A biaxial molecular magnet of spin 5 in a field along its hard axis: bounds from sums of squares

A giant spin has the anisotropy D S_z² + E′(S_x² − S_y²), with D = −1 and E′ = 0.1, so that z is its easy axis and x its hard one. The Zeeman field is (2.5, 0, 0). On the 11 states of S = 5, with [S_x, S_y] = iS_z,
H = 0.1 S_x² − 0.1 S_y² − S_z² − 2.5 S_x.
Bound the lowest eigenvalue E.

Bounds are rounded outwards (lower ones down, upper ones up). Gaps and percentages come from the printed numbers, unless stated otherwise.

A coherent state along the unit vector n has ⟨S_x²⟩ = 22.5 n_x² + 2.5, so ⟨H⟩ = 2.25 n_x² − 2.25 n_y² − 22.5 n_z² − 12.5 n_x − 2.5. At n = (0.253, 0, √0.935991), E ≤ −26.5782. At the unrounded minimum the curvatures of ⟨H⟩/S are 8.100 and 9.269, so harmonic fluctuations would lower its −26.57828 by (√9.269 − √8.100)²/4, to −26.58813 (uncertified). With m the projection on the unrounded best n, the states m = 4 and 3 lie 8.68 and 15.6 above m = 5, and |⟨5|H|3⟩| ≈ 0.436. Mixing m ≥ 3 gives E ≤ −26.59056 and m ≥ 1 gives E ≤ −26.59082.

Berezin–Lieb. H is an integral over coherent-state projectors, which resolve the identity, of a function found by S_x → 6 n_x and S_x² → 6·6.5 n_x² − 3. So E is at least that function's minimum on the sphere. The function is 3.9 n_x² − 3.9 n_y² − 39 n_z² − 15 n_x + 3. Adding 39 (n² − 1) and completing squares, E ≥ 3 − 39 − 7.5²/42.9 ≥ −37.3112.

Real squares. Adding 1 times the Casimir S_x² + S_y² + S_z² = 30 gives H + 30 = 1.1 S_x² + 0.9 S_y² − 2.5 S_x. Completing each square, E ≥ −30 − 1.25²/1.1 ≥ −31.4205. Equality would need the sharp values S_x ≈ 1.14 and S_y = 0, against ΔS_y ΔS_z ≥ |⟨S_x⟩|/2 ≈ 0.57.

Complex squares are positive too, and bring in the commutators:
A = 1.10036 S_x − 1.241, A†A = 1.2107921296 S_x² − 2.73109352 S_x + 1.540081,
B = 0.00036 S_z − 0.018 iS_y, B†B = 0.000324 S_y² + 0.0000001296 S_z² − 0.00000648 S_x.
With 1.00036 times the Casimir,
H + 30.0108 = 1.10036 S_x² + 0.90036 S_y² + 0.00036 S_z² − 2.5 S_x = A†A/1.10036 + B†B/0.00036 + r S_y² − 1.241²/1.10036,
where r = 0.90036 − 0.018²/0.00036 ≈ 0.00036 > 0. So E ≥ −30.0108 − 1.241²/1.10036 ≥ −31.4105.

Diagonalization gives E ≤ −26.590840, which is about 0.0126 below the best coherent state's −26.57828. Gaps are shares of that 0.0126. The ground state's unrounded moments give ⟨A†A/1.10036⟩ ≈ 2.4, ⟨B†B/0.00036⟩ ≈ 2.4 and ⟨r S_y²⟩ ≈ 0.00097. The harmonic estimate is too high by 22%. The best sums of squares of polynomials of degree d in the spin give these bounds, beside the (uncertified) moments of their dual solutions. Each row has its own certificate, which isn't printed, so d = 1 can beat the rounded squares above.
d | operators | E ≥ | gap | ⟨S_x²⟩ | ⟨S_y²⟩ | ⟨S_z²⟩ | ⟨S_x⟩ | time
1 | 4 | −31.410409 | 38251% | 1.27 | 0.01 | 28.72 | 1.13 | 10 ms
2 | 9 | −26.592120 | 10% | 3.74 | 2.70 | 23.56 | 1.25 | 50 ms
3 | 16 | −26.590914 | 0.59% | 3.74 | 2.70 | 23.56 | 1.25 | 0.1 s
4 | 25 | −26.590841 | 0.0079% | 3.74 | 2.70 | 23.56 | 1.25 | 0.4 s
exact | – | −26.590841 | – | 3.74 | 2.70 | 23.56 | 1.25 | –

For other spins, with the linear terms multiplied by S/5, the energy, that scale and each method's gap are below. The row S = 5 uses the figures above, and the others unrounded ones.
S | E ≤ | scale | Berezin–Lieb | real squares | d = 1 | d = 2
5/2 | −6.7071 | 0.0133 | 44052% | 18046% | 17983% | 27%
5 | −26.5908 | 0.0126 | 85082% | 38331% | 38251% | 10%
10 | −106.0066 | 0.0258 | 79174% | 37498% | 37455% | 1.7%
20 | −423.3622 | 0.0522 | 76257% | 37069% | 37047% | 0.55%